Choosing N-representability conditions beyond P, Q and G: 7 electrons in 8 orbitals of CH₂=CH···H···AlH₂ with H1 1.20 Å from C2 and 1.95 Å from Al

The reacting complex CH₂=CH···H···AlH₂, with H1 1.20 Å from C2 and 1.95 Å from Al, in a straight line. Bond lengths in Å: C2–C3 1.32; Al–H8 1.55. We keep 7 electrons in 8 localized ROHF/def2-SVP orbitals of the doublet, and freeze the other 24. Filled in the mean field: 1 = σ(H1–C2), 2 = σ(Al–H8), 3 = π(C2–C3). Half filled: 4 = sp(C2) − sp(Al). Empty: 5 = p(Al), 6 = π*(C2–C3), 7 = σ*(Al–H8), 8 = σ*(H1–C2).

H = Σ h_pq E_pq + ½ Σ (pq|rs)(E_pq E_rs − δ_qr E_ps), where E_pq = a_p†a_q + b_p†b_q, and a and b annihilate up and down electrons. Our bounds are for this finite model, defined by these rounded integrals, with h_pq = h_qp, (pq|rs) = (qp|rs) = (rs|pq) and all others zero. Repulsion integrals under 8 were replaced by their mean field. All energies are in millihartree.
h11 = −2628, h22 = −1867, h33 = −1954, h44 = −1797, h55 = −1438, h66 = −1707, h77 = −1280, h88 = −1742, h12 = −19, h14 = −116, h17 = −10, h18 = −34, h24 = 65, h27 = 53, h28 = 10, h35 = 16, h36 = −246, h47 = 39, h48 = 212, h56 = −15, h78 = 55
(11|11) = 633, (11|22) = 175, (11|33) = 344, (11|44) = 339, (11|55) = 207, (11|66) = 369, (11|77) = 192, (11|88) = 590, (22|22) = 545, (22|33) = 119, (22|44) = 258, (22|55) = 279, (22|66) = 120, (22|77) = 436, (22|88) = 188, (33|33) = 447, (33|44) = 210, (33|55) = 141, (33|66) = 461, (33|77) = 131, (33|88) = 337, (44|44) = 349, (44|55) = 279, (44|66) = 218, (44|77) = 268, (44|88) = 336, (55|55) = 312, (55|66) = 142, (55|77) = 279, (55|88) = 216, (66|66) = 503, (66|77) = 132, (66|88) = 363, (77|77) = 396, (77|88) = 203, (88|88) = 593
(13|13) = 14, (14|14) = 56, (16|16) = 20, (18|18) = 140, (24|24) = 22, (25|25) = 21, (27|27) = 95, (36|36) = 134, (38|38) = 10, (45|45) = 32, (47|47) = 27, (48|48) = 48, (57|57) = 20, (68|68) = 15
(11|14) = 74, (11|17) = 10, (11|18) = 55, (11|24) = −29, (11|27) = 13, (11|36) = 98, (11|47) = 15, (11|48) = −91, (22|14) = −29, (22|18) = 13, (22|24) = 47, (22|27) = −95, (22|36) = 14, (22|47) = −59, (22|48) = 40, (22|78) = −21, (33|14) = 62, (33|18) = −52, (33|24) = −14, (33|35) = −16, (33|47) = 10, (33|48) = −71, (44|14) = −24, (44|18) = 26, (44|24) = −26, (44|27) = 15, (44|28) = −10, (44|36) = 39, (55|14) = −33, (55|18) = 19, (55|24) = −12, (55|27) = 24, (55|28) = −9, (55|36) = 15, (55|48) = 35, (66|14) = 72, (66|18) = −63, (66|24) = −15, (66|35) = −17, (66|47) = 10, (66|48) = −81, (77|14) = −30, (77|18) = 17, (77|24) = 30, (77|27) = −70, (77|36) = 13, (77|47) = −33, (77|48) = 37, (77|78) = −11, (88|14) = 57, (88|17) = 9, (88|18) = 65, (88|24) = −27, (88|27) = 14, (88|36) = 94, (88|47) = 13, (88|48) = −86
(13|16) = 16, (13|38) = −10, (13|46) = 8, (13|68) = −12, (14|18) = −43, (14|36) = 27, (14|48) = −39, (15|45) = −8, (16|38) = −12, (16|46) = 10, (16|68) = −15, (18|36) = −26, (18|48) = 24, (24|27) = −33, (24|28) = 8, (25|45) = −15, (25|57) = 18, (27|28) = −10, (27|47) = 24, (36|48) = −29, (36|56) = −8, (38|68) = 12, (45|57) = −9, (45|58) = 13, (46|68) = −8, (47|78) = 10

How cheaply can we bound the energy E of the lowest doublet to within 0.3? The variational 2-RDM (two-electron reduced density matrix) lower bound, or bootstrap, is a semidefinite program. Its unknowns are the one- and two-body moments (expectation values), and it minimizes ⟨H⟩ under conditions that the true state meets. The moments that it finds, the minimizer, need not be those of any state. They can be taken real, and averaged over spin rotations and the changes of orbitals' signs that leave H unchanged. For an open shell, averaging over rotations makes the program smaller but the bound weaker. We start with the sum rules ⟨N⟩ = 7, ⟨E_pq N⟩ = 7⟨E_pq⟩ and ⟨S²⟩ = ¾, and with ⟨O†O⟩ ≥ 0 for every O that removes two electrons (the P condition), adds two (Q) or moves one (G). At each step we try further conditions, going on to larger ones, up to a limit, if none gains much. We shortlist them by their results, and from that list keep the cheapest that meets the target, or else the cheapest that gains at least three quarters as much as the best.

For orbital 1, say, α1 = a1†a1, β1 = b1†b1, α1′ = 1 − α1, n1 = E11, m1 = 2 − n1, q1 = n1 − 1, S1 is its spin, and z1 and s1 project on zero and single occupation. A configuration lists the number of electrons in each orbital. The upper bound comes from a trial state, here the lowest doublet eigenvector, at −9067.281. Its main configurations, with their weights rounded down, are 22210000 93.8%, 22010200 3.4%, 20210020 0.65%, 02210002 0.61%, 12210001 0.31%, 21202000 0.22%. Numbers are computed in floating point unless they are called proved. Proved bounds are rounded outwards. Unproved energies and gains can be off by 1 in their last digit, as we round them so that they add up. Working uses the printed numbers, an expectation value given without working uses the unrounded moments, and a 0 may be a small number rounded.

Step 1. P, Q and G give −9075.185, which leaves a gap of 7.904. We show a few of the moments, rounded, in units of 10⁻⁴. We mostly pick ones that differ a lot from the trial state's, or that a test below depends on.
moment | meaning | trial state | minimizer
z1 | σ(H1–C2) empty | 76 | 118
m1n8 | holes in σ(H1–C2) times electrons in σ*(H1–C2) | 330 | 455
m3n5 | holes in π(C2–C3) times electrons in p(Al) | 6 | 489
S1·S4 | spin correlation of σ(H1–C2) and orbital 4 | −15 | −80
S3·S4 | spin correlation of π(C2–C3) and orbital 4 | 0 | 123
S4·S6 | spin correlation of orbital 4 and π*(C2–C3) | 0 | 49
E81² | a pair from σ(H1–C2) to σ*(H1–C2) | −1596 | −1842
Against the trial state, the minimizer changes the terms of H that move no electrons by +12.66. Among the others, it saves most on moving a pair from σ(H1–C2) to σ*(H1–C2) (−3.46), then an electron from σ(H1–C2) to σ*(H1–C2) (−2.55), then two electrons from π(C2–C3) and orbital 4 to π*(C2–C3) and σ*(H1–C2) (−2.03).

Erdahl's T1 condition is ⟨O†O + OO†⟩ ≥ 0 for any sum O of products of three annihilators. The three-body terms cancel. T2 is like T1, but for products of a creator followed by two annihilators. The negative eigenvalues of the whole T1 matrix, over spin orbitals, add up to −3040 in those units, with most weight on products of the orbitals 148 (10%), 346 (10%), 257 (6%) and 335 (6%). Those of T2 add up to −13567, led by 6†35 (5%), 3†18 (3%), 3†34 (2%) and 1†14 (2%).

To find the numbered tests, we scan thousands of simple inequalities at the minimizer, and pick a few that it breaks, favouring short ones with a large estimated gain. For contrast, we sometimes add one that it meets.

(1) The spin of orbital 4 can couple to σ(H1–C2) only while that holds one electron, and S1·S4 is −¾ in a singlet and ¼ in a triplet. So S1·S4 ≥ −¾ s1.
⟨¾ s1 + S1·S4⟩ = ¾(14) + (−80) = −69.5, which is impossible. The trial state gives 31. Mixing in 69.5/100.5 ≈ 69% of the trial state would repair it, so alone it can close at most that much of the gap.

(2) Let T = S3 + S6, the spin of π(C2–C3) and π*(C2–C3), and R = S − T. They must couple to spin ½, so T·S = ½(S² + T² − R²) is 0 if T² = 0, and otherwise has these ranges: T² = ¾, −¼ to ¾; T² = 2, −½ to 1. So T² − T·S ≥ 0.
⟨T·R⟩ = ⟨S1·S3 + S2·S3 + S3·S4 + S3·S5 + S3·S7 + S3·S8 + S1·S6 + S2·S6 + S4·S6 + S5·S6 + S6·S7 + S6·S8⟩ = −9 + (−1) + 123 + (−3) + 0 + (−4) + 6 + 2 + 49 + 14 + 5 + (−2) = 180
With T·S = T² + T·R, ⟨T² − T·S⟩ = ⟨−T·R⟩ = −180, which is impossible. The trial state gives 16.4.

(3) An orbital that is empty or doubly occupied acts as a spin ½ (Anderson's pseudospin), which adding a pair flips. W = ¼[(n4 − 1)(n8 − 1) − (E48² + E84²)] is a product of the pseudospins of orbital 4 and σ*(H1–C2). It is ¼ or −¾ if neither is singly occupied, and otherwise 0. So W ≤ ¼(1 − s4).
⟨¼(1 − s4) − W⟩ = ⟨¼ + ¼ q4 − ¼ s4 − ¼ q4n8 + ½ E84²⟩ = 2500 + ¼(−196) − ¼(9738) − ¼(−45) + ½(−35) = 10.25, so it holds. The trial state gives 21.5.

(4) X = α4 + α8 − α1′ takes integer values, so X(X − 1) ≥ 0.
⟨½X(X − 1)⟩ = ⟨α1′ − α1′α4 − α1′α8 + α4α8⟩ = 125 − 86 − 113 + 22 = −52, which is impossible. The trial state gives 4.5.

T2′ extends T2 by letting each of its two squares add its own single annihilators, on any of the same orbitals, to O. Braces limit O to some orbitals. Three sets in braces give the orbitals for each of O's three factors. Doublet or quartet limits O to that spin. We can ask that a few orbitals have a positive reduced density matrix, with only the electron numbers and spins that the other orbitals can complete. Its higher moments are new unknowns, shared with any other condition on those orbitals.
A condition's cost is its number of Lagrange multipliers: one for an equation or inequality, and r(r + 1)/2 for each spin block with r rows, which makes 6304 for P, Q and G. Its least eigenvalue is that of its matrix at the current minimizer, in the moments' units, with a row for each distinct product of operators. Its gain is the rise in the bound when we add it and solve again. A density matrix has a row for each allowed state. Higher moments are chosen to make the least eigenvalue as large as possible, even where kept conditions share them.
To search for good orbitals for a type of condition, we estimate the gains of many choices, solve with up to three of the most promising, and list the best. Other candidates may just take the orbitals of a numbered test. In all we solve with 14 conditions, and list 10.
condition | cost | least eigenvalue | gain
(1) alone | 1 | – | 0.160
(2) alone | 1 | – | 0.268
(4) alone | 1 | – | 0.613
(2) for every choice of orbitals | 28 | – | 0.770
density matrix of {1,4,8} | 105 | −4.1 | 1.341
T1 on {1,3,4,6,8} | 875 | −135 | 2.875
doublet T2 on {1,3,4,8}†{3,6}{1,4,8} | 1176 | −150 | 1.173
T2 on {1,4,6,8}†{6,8}{1,3,4} | 1476 | −121 | 1.635
quartet T1 | 1596 | −58 | 1.049
T2′ on {1,3,6,8}†{1,4}{1,6,8} | 1695 | −79 | 1.737
We keep T1 on {1,3,4,6,8}, and the gap falls to 5.029.

Step 2.
moment | meaning | trial state | minimizer
n5 | electrons in p(Al) | 63 | 340
z2 | σ(Al–H8) empty | 93 | 130
m2n5 | holes in σ(Al–H8) times electrons in p(Al) | 75 | 362
S1·S5 | spin correlation of σ(H1–C2) and p(Al) | 0 | 19
E81² | a pair from σ(H1–C2) to σ*(H1–C2) | −1596 | −1715

The negative eigenvalues of T1 add up to −2289, led by 257 (8%), 356 (5%), 247 (4%) and 267 (4%). Those of T2 add up to −11933, led by 2†25 (3%), 5†27 (2%), 6†36 (2%) and 6†35 (2%).

(5) While p(Al) holds one electron, the other orbitals have spin 0 or 1, to make ½ in all. Then S5·S = ½(S² + S5² − (S − S5)²) is ¾ or −¼. So S5·S ≤ ¾ s5.
⟨S5·S⟩ = ⟨¾ s5 + S1·S5 + S2·S5 + S3·S5 + S4·S5 + S5·S6 + S5·S7 + S5·S8⟩ = ¾(110) + 19 + 4 + 4 + 7 + 17 + 16 + (−4) = 145.5
⟨¾ s5 − S5·S⟩ = ¾(110) − 145.5 = −63, which is impossible. The trial state gives 0.7.

(6) X = β5 + α7 − α2′ takes integer values, so X(X − 1) ≥ 0.
⟨½X(X − 1)⟩ = ⟨α2′ − α2′β5 − α2′α7 + β5α7⟩ = 136 − 92 − 104 + 45 = −15, which is impossible. The trial state gives 9.3. So alone it can close at most 15/24.3 ≈ 62% of the gap.

(7) This tests the amplitude for moving two electrons from σ(Al–H8) and orbital 4 to p(Al) with the T2 operators u = b2†a2b5, v = a4†a2a5 and w = a5†a2a4, writing (u,v) for ⟨u†v + vu†⟩.
(u,u) = ⟨α2β2′β5 + α2′β2β5′⟩ = ⟨α2′ − α2′β2′ − α2′β5 + β2′β5⟩ = 136 − 130 − 92 + 89 = 3
(v,v) = ⟨α2α4′α5 + α2′α4α5′⟩ = ⟨α5 + α2′α4 − α2′α5 − α4α5⟩ = 170 + 46 − 89 − 19 = 108
(w,w) = ⟨α2α4α5′ + α2′α4′α5⟩ = ⟨α4 − α2′α4 + α2′α5 − α4α5⟩ = 4887 − 46 + 89 − 19 = 4911
(u,v) = ⟨a4†b5†b2a5⟩ = 14
(u,w) = ⟨a5†b5†b2a4⟩ = 446
(v,w) = 0
For O = 12u − v − w, (O,O) = 144(3) + 108 + 4911 − 24(14) − 24(446) + 2(0) = −5589, which is impossible. The trial state gives 1738. So alone it can close at most 5589/7327 ≈ 76% of the gap.

We solve with 16 conditions, and list 11.
condition | cost | least eigenvalue | gain
(5) alone | 1 | – | 0.156
(7) alone | 1 | – | 0.318
(6) alone | 1 | – | 0.126
(7) with any coefficients | 6 | −38 | 0.338
(5) for every choice of orbitals | 8 | – | 0.249
(6) for every choice of orbitals | 168 | – | 0.150
quartet T1 on {1,2,4,5,7,8} | 210 | −17 | 0.074
T1 on {2,4,5,7} | 220 | −51 | 0.893
doublet T2 on {2,4,7}†{2,7}{2,4,7} | 300 | −59 | 0.591
T2 on {2,4,5,7}†{2,4}{2,5,7} | 1200 | −52 | 1.017
T2′ on {2,4,5}†{2,5,7}{4,5,7} | 1446 | −81 | 1.305
We keep T2 on {2,4,5,7}†{2,4}{2,5,7}, and the gap falls to 4.012.

Step 3.
moment | meaning | trial state | minimizer
n5 | electrons in p(Al) | 63 | 264
q4 | excess electrons in orbital 4 | −9 | −143
m2n5 | holes in σ(Al–H8) times electrons in p(Al) | 75 | 254
E81² | a pair from σ(H1–C2) to σ*(H1–C2) | −1596 | −1699
E54E75 | electrons from orbital 4 to p(Al) and from p(Al) to σ*(Al–H8) | 3 | 51

The negative eigenvalues of T1 add up to −1870, led by 148 (6%), 356 (6%), 257 (5%) and 158 (4%). Those of T2 add up to −9588, led by 6†36 (2%), 6†35 (2%), 3†36 (2%) and 2†25 (2%).

(8) This tests the amplitude for moving an electron from orbital 4 to σ*(Al–H8) with the T1 operators u = a2a5b7, v = a2b4a5 and w = a2a4b5.
(u,u) = ⟨α2α5β7 + α2′α5′β7′⟩ = ⟨α2′ − α2′α5 − α2′β7 + α5β7⟩ = 139 − 64 − 97 + 26 = 4
(v,v) = ⟨α2β4α5 + α2′β4′α5′⟩ = ⟨α2′ − α2′β4 − α2′α5 + β4α5⟩ = 139 − 57 − 64 + 18 = 36
(w,w) = ⟨α2α4β5 + α2′α4′β5′⟩ = ⟨α2′ − α2′α4 − α2′β5 + α4β5⟩ = 139 − 64 − 63 + 18 = 30
(u,v) = ⟨b7†b4α2′ − b7†b4α5⟩ = −29 − (−4) = −25
(u,w) = ⟨a5†b7†b5a4⟩ = 11
(v,w) = ⟨−a4†b5†b4a5⟩ = 8
For O = 4u + 2v − w, (O,O) = 16(4) + 4(36) + 30 + 16(−25) − 8(11) − 4(8) = −282, which is impossible. The trial state gives 78.

(9) Let T = S4 + S7 + S8, the spin of orbital 4, σ*(Al–H8) and σ*(H1–C2), and X = s4 − s7 − s8. If just 4 is singly occupied, X = 1 and a spin is left over, so T² ≥ ¾. Otherwise X ≤ 0. So T² ≥ ¾X.
⟨T² − ¾X⟩ = ⟨(3/2) s7 + (3/2) s8 + 2 S4·S7 + 2 S4·S8 + 2 S7·S8⟩ = (3/2)(29) + (3/2)(48) + 2(−8) + 2(−32) + 2(−5) = 25.5, so it holds. The trial state gives 87.

We solve with 19 conditions, and list 12.
condition | cost | least eigenvalue | gain
(9) alone | 1 | – | 0.000
T1 on {2}{5}{4,7} | 13 | −25 | 0.084
quartet T1 on {1,2,4,5,7,8} | 210 | −19 | 0.082
T1 on {2,4,5,7} | 220 | −26 | 0.251
T2 on {1,2,4,7,8}†{1}{1,4,8} | 380 | −19 | 0.108
doublet T2 on {7,8}†{2,5}{1,4,5,7} | 465 | −17 | 0.050
T2′ on {2,4,5}†{2,5,7}{4,5,7} | 1446 | −22 | 0.331
T2′ on {1,4,7,8}†{1,8}{1,2,4} | 1695 | −22 | 0.257
T1 on {2,5,7}{1,4,5,8}{1,2,4,7,8} | 2020 | −33 | 0.513
T1 on {1,2,4,5,7,8} | 2695 | −45 | 0.903
T2 on {1,2,4,8}†{1,2,4}{1,4,7,8} | 3906 | −35 | 0.351
quartet T2 on {1,2,3,4,5,8}†{1,2,4,7,8}{2,4,5,7,8} | 4095 | −35 | 0.420
We keep T1 on {1,2,4,5,7,8}, and the gap falls to 3.109.

Step 4.
moment | meaning | trial state | minimizer
m2n6 | holes in σ(Al–H8) times electrons in π*(C2–C3) | 17 | 306
m3n5 | holes in π(C2–C3) times electrons in p(Al) | 6 | 309
E81² | a pair from σ(H1–C2) to σ*(H1–C2) | −1596 | −1681
E53n6 | an electron from π(C2–C3) to p(Al), times electrons in π*(C2–C3) | 1 | 52
E63E84 | electrons from π(C2–C3) to π*(C2–C3) and from orbital 4 to σ*(H1–C2) | 386 | 574
Against the trial state, the minimizer changes the terms of H that move no electrons by +5.97. Among the others, it saves most on moving a pair from σ(H1–C2) to σ*(H1–C2) (−1.19), then two electrons from π(C2–C3) and orbital 4 to π*(C2–C3) and σ*(H1–C2) (−1.09), then an electron from orbital 4 to σ*(H1–C2) (−0.76).

The negative eigenvalues of T1 add up to −1592, led by 135 (10%), 267 (8%), 335 (6%) and 346 (5%). Those of T2 add up to −7971, led by 6†35 (5%), 3†26 (3%), 6†36 (3%) and 6†15 (3%).

(10) This tests the amplitude for moving an electron from π(C2–C3) to p(Al) with the T1 operators u = a3b3a6, v = a3b5a6 and w = a3a5b6.
(u,u) = ⟨α3β3α6 + α3′β3′α6′⟩ = ⟨α6 + α3′β3′ − α3′α6 − β3′α6⟩ = 391 + 365 − 382 − 369 = 5
(v,v) = ⟨α3β5α6 + α3′β5′α6′⟩ = ⟨α3′ − α3′β5 − α3′α6 + β5α6⟩ = 397 − 74 − 382 + 66 = 7
(w,w) = ⟨α3α5β6 + α3′α5′β6′⟩ = ⟨α3′ − α3′α5 − α3′β6 + α5β6⟩ = 397 − 80 − 369 + 66 = 14
(u,v) = ⟨−b5†b3α3′ + b5†b3α6⟩ = −(−2) + 20 = 22
(u,w) = ⟨−a5†b6†b3a6⟩ = −14
(v,w) = ⟨−a5†b6†b5a6⟩ = 6
For O = 2u − 2v + w, (O,O) = 4(5) + 4(7) + 14 − 8(22) + 4(−14) − 4(6) = −194, which is impossible. The trial state gives 35.

We solve with 10 conditions, and list 8.
condition | cost | least eigenvalue | gain
(10) for every choice of orbitals | 336 | – | 0.026
doublet T2 on {3,5,6} | 378 | −60 | 0.051
T2 on {3,5,6} | 423 | −60 | 0.055
T1 on {1,2,3,5,6,8} | 2695 | −53 | 0.146
T1 on {1,3,4,5,6,7,8} | 6958 | −58 | 0.436
T2 on {1,2,3,4,5,6}†{3,5,6}{1,4,5,6} | 8745 | −104 | 0.098
T2′ on {1,3,4,6,8} | 10455 | −55 | 1.641
T2′ on {2,3,4,5,6,8}†{4,5,6}{1,3,4,6} | 10530 | −151 | 0.231
We keep T2′ on {1,3,4,6,8}, and the gap falls to 1.468.

Step 5.
moment | meaning | trial state | minimizer
m2m3 | holes in σ(Al–H8) times holes in π(C2–C3) | 16 | 204
m2n6 | holes in σ(Al–H8) times electrons in π*(C2–C3) | 17 | 211
m2n8 | holes in σ(Al–H8) times electrons in σ*(H1–C2) | 8 | 91
m3n5 | holes in π(C2–C3) times electrons in p(Al) | 6 | 192
E41E63 | electrons from σ(H1–C2) to orbital 4 and from π(C2–C3) to π*(C2–C3) | −428 | −497

The negative eigenvalues of T1 add up to −958, led by 267 (19%), 235 (7%), 346 (6%) and 356 (6%). Those of T2 add up to −4589, led by 3†27 (5%), 6†35 (4%), 6†36 (4%) and 2†23 (3%).

(11) X = α3′ + α7 + α8 − α2′ takes integer values, so X(X − 1) ≥ 0.
⟨½X(X − 1)⟩ = ⟨α2′ − α2′α3′ − α2′α7 − α2′α8 + α3′α7 + α3′α8 + α7α8⟩ = 123 − 53 − 89 − 25 + 8 + 9 + 2 = −25, which is impossible. The trial state gives 34. So alone it can close at most 25/59 ≈ 42% of the gap.

(12) This tests the amplitude for moving an electron from π(C2–C3) to p(Al) with the T1 operators u = a3b3a6 and v = a3b5a6.
(u,u) = ⟨α3β3α6 + α3′β3′α6′⟩ = ⟨α6 + α3′β3′ − α3′α6 − β3′α6⟩ = 381 + 360 − 373 − 363 = 5
(v,v) = ⟨α3β5α6 + α3′β5′α6′⟩ = ⟨α3′ − α3′β5 − α3′α6 + β5α6⟩ = 378 − 47 − 373 + 43 = 1
(u,v) = ⟨−b5†b3α3′ + b5†b3α6⟩ = −3 + 16 = 13
For O = u − v, (O,O) = 5 + 1 − 2(13) = −20, which is impossible. The trial state gives 5.7.

We solve with 13 conditions, and list 12.
condition | cost | least eigenvalue | gain
(11) alone | 1 | – | 0.016
(12) with any coefficients | 3 | −10 | 0.019
T1 on {3,5,6} | 37 | −27 | 0.065
density matrix of {2,3,7,8} | 944 | −0.31 | 0.017
quartet T1 | 1596 | −24 | 0.042
density matrices of {2,4,5,6} and {2,4,5,7} | 1888 | −0.96 | 0.316
T1 on {2,3,4,5,6,7,8} | 6958 | −44 | 0.126
T1 on {1,3,4,5,6,7,8} | 6958 | −31 | 0.205
T2 on {2,3,4,5,6}†{2,3,6}{4,5,6,7} | 8210 | −86 | 0.079
T2′ on {1,2,3,4,5,6}†{3,6}{3,4,5,6,7,8} | 10801 | −163 | 0.185
all of T1 | 15792 | −48 | 0.310
T2′ on {1,4,5,6,7,8}†{2,3,4,6,8}{1,2,3,4,5,6,8} | 48301 | −136 | 0.316
We keep the density matrices of {2,4,5,6} and {2,4,5,7}, and the gap falls to 1.152.

Step 6.
moment | meaning | trial state | minimizer
m1m2 | holes in σ(H1–C2) times holes in σ(Al–H8) | 5 | 115
m2n8 | holes in σ(Al–H8) times electrons in σ*(H1–C2) | 8 | 98
m3n5 | holes in π(C2–C3) times electrons in p(Al) | 6 | 73
m3n6 | holes in π(C2–C3) times electrons in π*(C2–C3) | 1452 | 1466
E41E63 | electrons from σ(H1–C2) to orbital 4 and from π(C2–C3) to π*(C2–C3) | −428 | −489

The negative eigenvalues of T1 add up to −333, led by 346 (11%), 356 (11%), 236 (10%) and 257 (8%). Those of T2 add up to −1811, led by 6†36 (4%), 3†36 (3%), 7†36 (3%) and 5†35 (3%).

(13) This tests the amplitude for moving an electron from π(C2–C3) to p(Al) with the T1 operators u = a3b3a6, v = a3a5b6 and w = b3a5a6.
(u,u) = ⟨α3β3α6 + α3′β3′α6′⟩ = ⟨α6 + α3′β3′ − α3′α6 − β3′α6⟩ = 379 + 358 − 372 − 361 = 4
(v,v) = ⟨α3α5β6 + α3′α5′β6′⟩ = ⟨α3′ − α3′α5 − α3′β6 + α5β6⟩ = 376 − 19 − 361 + 14 = 10
(w,w) = ⟨β3α5α6 + β3′α5′α6′⟩ = ⟨β3′ − β3′α5 − β3′α6 + α5α6⟩ = 376 − 17 − 361 + 13 = 11
(u,v) = ⟨−a5†b6†b3a6⟩ = −10
(u,w) = ⟨a5†a3β3′ − a5†a3α6⟩ = 1 − (−1) = 2
(v,w) = ⟨−a3†b6†b3a6⟩ = −10
For O = 2u + 2v + w, (O,O) = 4(4) + 4(10) + 11 + 8(−10) + 4(2) + 4(−10) = −45, which is impossible. The trial state gives 34.

condition | cost | least eigenvalue | gain
density matrix of {3,5,6} | 105 | −0.91 | 0.071
(13) for every choice of orbitals | 336 | – | 0.013
all of T1 | 15792 | −21 | 0.251
T2 on {1,2,3,4,5,6,8}†{1,3,6,8}{1,3,5,6,8} | 16681 | −17 | 0.075
T2′ on {1,4,5,6,7,8}†{2,3,4,6,8}{1,2,3,4,5,6,8} | 48301 | −30 | 0.218
T2′ on {1,2,3,5,6,7,8}†{3,4,5,6,8}{1,2,3,4,5,6} | 62520 | −37 | 0.224
We keep all of T1, and the gap falls to 0.901.

Step 7.
moment | meaning | trial state | minimizer
m2m3 | holes in σ(Al–H8) times holes in π(C2–C3) | 16 | 165
m2n6 | holes in σ(Al–H8) times electrons in π*(C2–C3) | 17 | 168
n6n7 | electrons in π*(C2–C3) times electrons in σ*(Al–H8) | 13 | 128
E41E63 | electrons from σ(H1–C2) to orbital 4 and from π(C2–C3) to π*(C2–C3) | −428 | −477
E51E54 | electrons from σ(H1–C2) to p(Al) and from orbital 4 to p(Al) | 92 | 281
Against the trial state, the minimizer changes the terms of H that move no electrons by +1.80. Among the others, it saves most on moving two electrons from σ(H1–C2) and orbital 4 to p(Al) (−0.30), then two electrons from σ(H1–C2) and π(C2–C3) to orbital 4 and π*(C2–C3) (−0.26), then a pair from σ(H1–C2) to σ*(H1–C2) (−0.25).

The negative eigenvalues of T2 add up to −509, led by 6†36 (9%), 3†36 (5%), 7†27 (4%) and 6†66 (4%).

condition | cost | least eigenvalue | gain
doublet T2 on {1,2,4,5,7,8}†{2,5,7,8}{1,2,4,5,7,8} | 18528 | −11 | 0.084
T2′ on {1,2,4,5,7}†{1,2,4,5,7}{1,4,5,7,8} | 19503 | −24 | 0.192
T2′ on {1,2,3,5,6,7,8}†{3,4,5,6,8}{1,2,3,4,5,6} | 62520 | −40 | 0.061
We keep T2′ on {1,2,4,5,7}†{1,2,4,5,7}{1,4,5,7,8}, and the gap falls to 0.709.

Step 8.
moment | meaning | trial state | minimizer
m2m3 | holes in σ(Al–H8) times holes in π(C2–C3) | 16 | 173
m2n6 | holes in σ(Al–H8) times electrons in π*(C2–C3) | 17 | 174
n6n7 | electrons in π*(C2–C3) times electrons in σ*(Al–H8) | 13 | 133
E41E63 | electrons from σ(H1–C2) to orbital 4 and from π(C2–C3) to π*(C2–C3) | −428 | −464
E51E54 | electrons from σ(H1–C2) to p(Al) and from orbital 4 to p(Al) | 92 | 263

The negative eigenvalues of T2 add up to −341, led by 6†36 (14%), 3†36 (10%), 6†66 (7%) and 3†33 (5%).

condition | cost | least eigenvalue | gain
doublet T2 on {1,2,4,5,7,8}†{2,5,7,8}{1,2,4,5,7,8} | 18528 | −4.2 | 0.018
T2 on {1,2,3,4,6,7,8}†{1,3,4,5,6,8}{1,3,4,5,6,8} | 37443 | −13 | 0.066
T2′ on {1,2,3,4,6,7,8}†{1,2,3,7,8}{1,2,3,4,6,7,8} | 64155 | −40 | 0.231
We keep T2′ on {1,2,3,4,6,7,8}†{1,2,3,7,8}{1,2,3,4,6,7,8}, and the gap falls to 0.478.

We stop here, at our limit of eight steps.

These eight additions cost 116563, and fall short of the target. Leaving out each addition in turn would lose 0.000, 0.000, 0.000, 0.325, 0.014, 0.148, 0.047 and 0.231. For comparison, P, Q and G would leave 2.761 with all of T1 at a cost of 15792, or 0.213 with all of T2′ at a cost of 164856.

For the member of the multiplet with Sz = S, which S₊ annihilates, instead of the average over rotations, P, Q and G alone would cost 18200 and leave an energy gap of 4.085.

For the conditions that we kept, the Lagrange multipliers write H as a constant plus terms with nonnegative expectation values (a sum-of-squares certificate, too long to print). Rounding them and the trial state, checking in exact arithmetic and rounding the result outwards proves −9067.760 ≤ E ≤ −9067.281.
Evaluating the certificate in the trial state shows where the remaining gap is, rounded so as to add up: 0.055 in P, 0.005 in Q, 0.099 in G, 0.111 in T2′ on {1,3,4,6,8}, 0.009 in the density matrices of {2,4,5,6} and {2,4,5,7}, 0.072 in all of T1, 0.029 in T2′ on {1,2,4,5,7}†{1,2,4,5,7}{1,4,5,7,8} and 0.098 in T2′ on {1,2,3,4,6,7,8}†{1,2,3,7,8}{1,2,3,4,6,7,8}. The other conditions have under 0.001 each.